Quantum free energy of scalar vibrations on a three-dimensional net with coordination 2, 3, 4 and 5 at T = 1/4

The infinite net has sites A, B, C and D in each cell (r₁,r₂,r₃). The bonds are A–B(−1,0,0), A–D, A–D(0,0,−1), A–D(0,−1,−1), B–C, C–D, C–D(0,−1,0) and their translates, where a bare letter means cell 0. Each site has one displacement u, with mass 4 on A and 1 on B, C, D and a pinning energy (1/2)u². Bonds have energy ½κ(u − u′)², with κ = 1 on every bond. With ħ and Boltzmann's constant 1, bound W, the excess of the quantum over the classical free energy per mode.

Bounds are rounded outwards (lower ones down, upper ones up), and the gaps between them come from the printed numbers. The factor by which the site weights grow is rounded up to a multiple of 1/2.

W is the mean of g = T ln(sinh y/y), y = 2√x, over the eigenvalues x = ω² of D, the matrix of force constants with each row divided by the mass of its site. As a sum of T ln(1 + x/ν²) over Matsubara frequencies ν, g(x) has derivatives of alternating sign. The absolute entries of D map the site weights (1, 1, 3, 5) to (21/4, 7, 23, 39), at most 8 times as much, so x ≤ 8, and pinning gives x ≥ 1/4.

Site A has four springs to mass 1, so Dᵢᵢ = 5/4 and (D²)ᵢᵢ = (5/4)² + 4×1/4 = 41/16.
Site B has one spring to mass 4 and one spring to mass 1, so Dᵢᵢ = 3 and (D²)ᵢᵢ = 3² + 1/4 + 1 = 41/4.
Site C has three springs to mass 1, so Dᵢᵢ = 4 and (D²)ᵢᵢ = 4² + 3×1 = 19.
Site D has three springs to mass 4 and two springs to mass 1, so Dᵢᵢ = 6 and (D²)ᵢᵢ = 6² + 3×1/4 + 2×1 = 155/4.

For k = 0, 1, …, the moments mₖ = ⟨xᵏ⟩ begin 1, 57/16, 1129/64, 26205/256, 659121/1024, 17342517/4096. The means of (8 − x)xᵏ begin 71/16, 695/64, 9923/256, 179439/1024, 3749355/4096, 86046071/16384. Those of (x − 1/4)xᵏ begin 53/16, 67/4, 6269/64, 158229/256, 4170849/1024, 112892989/4096, and with both factors 39/4, 2307/64, 42379/256, 892479/1024.

A Gauss, Radau or Lobatto rule replaces the spectrum by a few weighted nodes with the same moments up to order K, fixing none, one or both ends of x's range as nodes. The others are the roots of a polynomial that is orthogonal under the weight which vanishes at those ends. The rule integrates a Hermite interpolant of g, whose remainder has one sign, so rules with a node at 1/4 give lower bounds and the others upper bounds.
K = 1: Lobatto gives (71/124) g(1/4) + (53/124) g(8) ≈ 0.023 + 0.345, so W ≥ 0.368.
   Gauss gives g(57/16), so W ≤ 0.439.
K = 2: Radau gives 0.3108 g(1/4) + 0.6892 g(268/53) ≈ 0.0125 + 0.3964, so W ≥ 0.408.
   Radau gives 0.7991 g(695/284) + 0.20086 g(8) ≈ 0.2583 + 0.1622, so W ≤ 0.421.
K = 3: Lobatto gives 0.2076 g(1/4) + 0.65734 g(769/208) + 0.13504 g(8) ≈ 0.00838 + 0.29663 + 0.10907, so W ≥ 0.4140.
   Gauss, from the roots of 724x² − 5781x + 7823, gives 0.5949 g(1.727) + 0.40513 g(6.2582) ≈ 0.1433 + 0.2735, so W ≤ 0.4168.
K = 4: Radau, from the roots of 25692x² − 237967x + 443573, gives 0.127146 g(1/4) + 0.561506 g(2.58603) + 0.311348 g(6.67627) ≈ 0.005132 + 0.189966 + 0.220441, so W ≥ 0.41553.
   Radau, from the roots of 31644x² − 208703x + 234323, gives 0.492276 g(1.43497) + 0.424596 g(5.16037) + 0.083128 g(8) ≈ 0.100991 + 0.248004 + 0.067143, so W ≤ 0.41614.
K = 5: Lobatto, from the roots of 5155500x² − 41458371x + 65742353, gives 0.09580 g(1/4) + 0.51129 g(2.1729) + 0.33579 g(5.8687) + 0.057115 g(8) ≈ 0.00387 + 0.14969 + 0.21607 + 0.04613, so W ≥ 0.41576.
   Gauss, from the roots of 1569232x³ − 18577992x² + 59878929x − 46223031, gives 0.36416562 g(1.1307466) + 0.396306 g(3.73659) + 0.23952814 g(6.9715724) ≈ 0.060513 + 0.180342 + 0.175066, so W ≤ 0.41593.

Gaps are relative to the last row's midpoint, W ≈ 0.416, and K = 9 is skipped.
K | W ≥ | W ≤ | gap/W
6 | 0.415863 | 0.415897 | 0.0082%
7 | 0.4158768 | 0.4158863 | 0.0023%
8 | 0.4158824 | 0.4158847 | 0.00055%
10 | 0.415884037 | 0.415884128 | 2.2×10⁻⁵%
These rules and 16 exact moments took 0.1 s. The Wigner–Kirkwood series begins 19/32 − 1129/2880 + 1747/3024 − 219707/201600 ≈ −0.3104, with growing terms from the second on. At K = 8, knowing only x ≤ 16 gives W ≤ 0.4158855, and having no ceiling W ≤ 0.4158863, which multiply the gap by 1.3 and 1.7. A floor of 0 in place of 1/4 gives W ≥ 0.4158820, which multiplies it by 1.2.

Doubling the mass of every A changes the moments to 1, 109/32, 4377/256, 203293/2048, 10167025/16384, …, and K = 10 then gives 0.395868191 ≤ W′ ≤ 0.395868287. The reduced isotopic partition-function ratio r per A has ln r = 4(W − W′)/T, so 0.3202520 ≤ ln r ≤ 0.3202550, where Bigeleisen and Mayer's first-order formula gives 0.417.